Exactly solvable pieces for the spin-1/2 Heisenberg model on a partly triangle-decorated CdSO₄ net, J = (1, 1/2, 3/4)

Spins 1/2 sit on the infinite CdSO₄ net with an extra site joined to both ends of each bond of one kind. Its 3D cell has four sites (A1, A2, B1, B2), and A1(1,0,0) is A1 shifted by (1,0,0) cells. Each cell's eight bonds form three symmetry classes:
class 1, J₁ = 1: A1–A1(1,0,0), A2–A2(0,1,0) (original bonds, making chains)
class 2, J₂ = 1/2: A1–B2, A1–B2(−1,0,0), A2–B1, A2–B1(0,1,0) (making chains)
class 3, J₃ = 3/4: A1–A2, A1–A2(0,0,1) (original bonds, making chains)
H = Σ J Sᵢ·Sⱼ counts each bond once, with ħ = 1. Bound the ground-state energy per site, e.

Decimal bounds are rounded outwards (lower ones down, upper ones up). Gaps and percentages come from the printed numbers.

Let cₖ be the mean of ⟨S·S⟩ over class k. The classes have 1/2, 1 and 1/2 bonds per site, so e = (1/2)c₁ + (1/2)c₂ + (3/8)c₃. An operator inequality on a small piece, averaged over its symmetry copies, constrains c₁, c₂ and c₃ in any state. Minimizing e under such constraints gives a lower bound. A piece's sites are numbered as listed, and a sum of spins shares its letter with its quantum number.

Single bonds allow −3/4 ≤ c₁, c₂, c₃ ≤ 1/4, so e ≥ −33/32, with the optimum c = (−3/4, −3/4, −3/4).

Stars.
(a) On the four-arm star {A1, B2, A1(1,0,0), A1(−1,0,0), B2(−1,0,0)}, K = S₂+S₃+S₄+S₅ and T = S₁+K give S₁·K = (1/2)T(T+1) − (1/2)K(K+1) − 3/8, with minimum −3/2 at (K, T) = (2, 3/2) (next −1 at (1, 1/2), then 0 at (0, 1/2)). Its bonds 1–3, 1–4 (class 1) and 1–2, 1–5 (class 2) give 2c₁ + 2c₂ ≥ −3/2, which the last optimum's −3 violates.
(b) On the six-arm star {A1, A2, B2, A1(1,0,0), A1(−1,0,0), A2(0,0,1), B2(−1,0,0)}, K = S₂+…+S₇ and T = S₁+K give S₁·K = (1/2)T(T+1) − (1/2)K(K+1) − 3/8, with minimum −2 at (K, T) = (3, 5/2) (next −3/2 at (2, 3/2), then −1 at (1, 1/2)). Its bonds 1–4, 1–5 (class 1), 1–3, 1–7 (class 2) and 1–2, 1–6 (class 3) give 2c₁ + 2c₂ + 2c₃ ≥ −2, which the last optimum's −9/2 violates.
By (a) and (b), e = (1/16)(2c₁ + 2c₂) + (3/16)(2c₁ + 2c₂ + 2c₃) ≥ −3/32 − 3/8 = −15/32, now at c = (−1/2, −1/4, −1/4).

Simplices.
(c) On the triangle {A1, B2, A1(1,0,0)}, T = S₁+S₂+S₃ gives S₁·S₂ + S₁·S₃ + S₂·S₃ = (1/2)T(T+1) − 9/8, with minimum −3/4 at T = 1/2 (next 3/4 at 3/2). Its bonds 1–3 (class 1) and 1–2, 2–3 (class 2) give c₁ + 2c₂ ≥ −3/4, which the last optimum's −1 violates.
The new optimum also rests on a piece of an earlier kind.
(d) The four-arm star {A1, A2, A1(1,0,0), A1(−1,0,0), A2(0,0,1)} has the levels of (a). Its bonds 1–3, 1–4 (class 1) and 1–2, 1–5 (class 3) give 2c₁ + 2c₃ ≥ −3/2, which the last optimum's −3/2 just meets.
By (d), (b) and (c), e = (1/16)(2c₁ + 2c₃) + (1/8)(2c₁ + 2c₂ + 2c₃) + (1/8)(c₁ + 2c₂) ≥ −3/32 − 1/4 − 3/32 = −7/16, now at c = (−1/4, −1/4, −1/2).

Pieces with weighted inner bonds.
(e) On the 5-site piece {A1, A2, A1(−1,0,0), B2, A1(1,0,0)}, K = S₄+S₅, L = S₂+S₃+K and T = S₁+L give 2S₁·L + S₄·S₅ = T(T+1) − L(L+1) + (1/2)K(K+1) − 3/2, with minimum −11/4 at (K, L, T) = (0, 1, 1/2) and (1, 2, 3/2) (next −7/4 at (1, 1, 1/2)). Its bonds 1–3, 1–5 (class 1), 1–4, 4–5 (class 2) and 1–2 (class 3), counted with their weights, give 4c₁ + 3c₂ + 2c₃ ≥ −11/4, which the last optimum's −11/4 just meets.
(f) On the 7-site piece {A1, A2, A2(0,0,1), B2, A1(1,0,0), A1(−1,0,0), B2(−1,0,0)}, K = S₄+S₅, L = S₆+S₇, M = S₂+S₃+K+L and T = S₁+M give 2S₁·M + S₆·S₇ + S₄·S₅ = T(T+1) − M(M+1) + (1/2)L(L+1) + (1/2)K(K+1) − 9/4, with minimum −7/2 at (K, L, M, T) = (0, 0, 1, 1/2), (0, 1, 2, 3/2) and (1, 1, 3, 5/2) (next −5/2 at (0, 1, 1, 1/2) and (1, 1, 2, 3/2)), up to swapping like groups of sites. Its bonds 1–5, 1–6 (class 1), 1–4, 1–7, 4–5, 6–7 (class 2) and 1–2, 1–3 (class 3), counted with their weights, give 4c₁ + 6c₂ + 4c₃ ≥ −7/2, which the last optimum's −9/2 violates.
The new optimum also rests on a piece of an earlier kind.
(g) On the three-arm star {A1, A2, A1(1,0,0), A1(−1,0,0)}, K = S₂+S₃+S₄ and T = S₁+K give S₁·K = (1/2)T(T+1) − (1/2)K(K+1) − 3/8, with minimum −5/4 at (K, T) = (3/2, 1) (next −3/4 at (1/2, 0), then 1/4 at (1/2, 1)). Its bonds 1–3, 1–4 (class 1) and 1–2 (class 3) give 2c₁ + c₃ ≥ −5/4, which the last optimum's −1 satisfies.
By (g), (e) and (f), e = (1/24)(2c₁ + c₃) + (1/24)(4c₁ + 3c₂ + 2c₃) + (1/16)(4c₁ + 6c₂ + 4c₃) ≥ −5/96 − 11/96 − 7/32 = −37/96, now at c = (−1/2, −1/12, −1/4).

Trial states give upper bounds.
Point the spins in a plane, with A1 at 0°, A2 at 180°, B1 at 75°, B2 at 105°, and turn them by 210°, 210° and 0° per cell along the three axes. Then c₁ = (1/4)cos 150°, c₂ = (1/4)cos 105° and c₃ = (1/4)cos 180°, so e ≤ −0.2343.
Put A2 down and A1, B1 and B2 up, reversing with each step along the first or second axis. Then 2 of 2, 2 of 4 and 2 of 2 bonds are antiparallel, so c = (−1/4, 0, −1/4) and e ≤ −7/32 = −0.21875.
On each antiparallel bond, with i up and j down, now apply exp(−2iθ SˣᵢSʸⱼ), and write s = sin θ, u = cos θ. These gates commute, and a partner of spin S shortens a site's mean spin by u^(2S). Summing 2S over a site's partners gives m = 5 (A1, A2) and 1 (B1, B2). With g = uᵐ⁻¹, a gated bond's ⟨S·S⟩ is multiplied by gᵢgⱼ + s(gᵢ + gⱼ), and any other's by u^(2S) for each partner that its ends don't share:
  c₁ = −(1/4)u⁸ − (1/2)su⁴
  c₂ = −(1/8)s − (1/8)su⁴
  c₃ = −(1/4)u⁸ − (1/2)su⁴
At s = 0.26, c ≈ (−0.3020, −0.0608, −0.3020) and e ≤ −0.2946.

Each row keeps the pieces above it, except in the last column. Gaps run from the exact fractions above to the −0.2946 of the gated state, relative to its magnitude.
pieces added | inequalities kept for these pieces (the strongest for each left side) | e ≥ | gap | e ≥ from these and single bonds
single bonds | 6 | −1.0313 | 250% | −1.0313
stars | 16 | −0.4688 | 59% | −0.4688
simplices | 1 | −0.4375 | 49% | −0.6563
pieces with weighted inner bonds | 16 | −0.3855 | 31% | −0.3946
The last column also rests on:
  c₁ − 4c₂ ≥ −3/4, from weights 1 (2–3) and −2 (1–2, 1–3) on the triangle {B1, A2, A2(0,−1,0)}
  for simplices, e = (1/4)c₁ + (3/8)c₃ + (1/4)(c₁ + 2c₂) ≥ −3/16 − 9/32 − 3/16 = −21/32
  for pieces with weighted inner bonds, e = (1/64)(c₁ − 4c₂) + (7/128)(4c₁ + 3c₂ + 2c₃) + (17/256)(4c₁ + 6c₂ + 4c₃) ≥ −3/256 − 77/512 − 119/512 = −101/256
Of the inequalities kept in all rows together, 25 aren't printed above, as no bound in the table needs them.

So −0.3855 ≤ e ≤ −0.2946. The gated state leaves slack 0.3440 in (g), 0.7556 in (e) and 0.7192 in (f). Multiplied by 1/24, 1/24 and 1/16, that is 16%, 35% and 49% of the gap of 0.0909. With e ≤ −0.2946, single bonds and the lettered inequalities force −0.724 ≤ c₁ ≤ 0.170; −0.408 ≤ c₂ ≤ 0.099; c₃ ≤ 0.197.

Varying J₂ alone also uses:
  2c₂ + 2c₃ ≥ −3/2, from equal weights on the four-arm star {A1, A2, B2, A2(0,0,1), B2(−1,0,0)}
  4c₁ + 6c₂ ≥ −5/2, from weights 2 (1–2, 1–3, 1–4, 1–5) and 1 (2–3, 4–5) on the bow tie {A1, B2, A1(1,0,0), A1(−1,0,0), B2(−1,0,0)}
The bound is then a broken line:
J₂ | optimal c | e ≥
0 to 3/4 | (−1/2, −1/12, −1/4) | −11/32 − (1/12)J₂
3/4 to 13/16 | (−1/4, −1/4, −1/4) | −7/32 − (1/4)J₂
13/16 to 11/8 | (1/12, −5/12, −1/3) | −1/12 − (5/12)J₂
11/8 to 2 | (1/4, −1/2, −1/4) | 1/32 − (1/2)J₂